Gap of a frustration-free condensate with 4 modes

N bosons with annihilators a, b, c, d have the Hamiltonian H/N, where H = B₁†B₁ + B₂†B₂ + B₃†B₃ + B₄†B₄ + B₅†B₅ + B₆†B₆ and
B₁ = a² − ab
B₂ = ac − bc
B₃ = ad − cd
B₄ = b² − c²
B₅ = bc − d²
B₆ = bd − d²
Bound the least nonzero level Δ as N → ∞.

All bounds are rounded outwards (lower ones down, upper ones up). The percentage width comes from the printed bounds.

H is a sum of positive terms hᵢⱼ, one for each pair of particles. On monomials in the creation operators it acts by differentiation, and is an integer matrix. Two particles: H = [[2,−1], [−2,1]] on a²,ab; H = [[1,−1,0,0], [−1,2,0,−2], [0,0,1,−2], [0,−1,−1,4]] on ac,bc,bd,d²; H = [[1,−1], [−1,1]] on ad,cd; H = [[2,−2], [−2,2]] on b²,c². So a pair term has norm at most 5.165.

Upper bounds. A condensate φ on which every B vanishes has zero energy. Move one boson to an eigenvector of the weighted sum of ∇B∇Bᵀ/|φ|². That state is an eigenstate of H/N up to an error of order 1/√N, so each nonzero eigenvalue x is at least Δ. For example, by amplitudes a:b:c:d,
1:1:1:1 has [[3,−2,−1,0], [−2,8,−3,−3], [−1,−3,6,−2], [0,−3,−2,5]]/4, x(16x³ − 88x² + 148x − 73) = 0, so Δ ≤ 0.8802.

Lower bounds. H² sums products of pair terms that coincide (≥ 0), share one particle (T) or are disjoint (R ≥ 0). If T + tR ≥ κH for n particles and some fixed t, averaging over the n-subsets of N particles gives T + tR(n − 3)/(N − 3) ≥ κH(N − 2)/(n − 2). For large N the left side is at most H², so Δ ≥ κ/(n − 2).

Lower bounds on Δ as n grows. Knabe's version uses only the n-particle gap ε and the pair term's norm, and the other columns are κ/(n − 2):
n | largest matrix | gap ε of H ≥ | Knabe (ε − 5.165)/(n − 2) | t = 0 | t = 1 | t = 100 | seconds
3 | 20 | 0.1999 | none | fails (≈ −2.4) | fails (≈ −2.4) | fails (≈ −2.4) | 0.02
4 | 35 | 0.6389 | none | fails (≈ −1.2) | fails (≈ −0.94) | 0.142 | 0.02
5 | 56 | 1.263 | none | fails (≈ −0.77) | fails (≈ −0.41) | 0.840 | 0.03
7 | 120 | 3.043 | none | fails (≈ −0.37) | 0.117 | 0.868 | 0.05
10 | 286 | 6.645 | 0.185 | fails (≈ −0.12) | 0.526 | 0.8739 | 0.3

So 0.8739 ≤ Δ ≤ 0.8802, a width of 0.72% of the upper bound. A worst state (uncertified) at n = 10, t = 100 has mean composition 29:23:23:25%, against 25:25:25:25% for the best condensate above.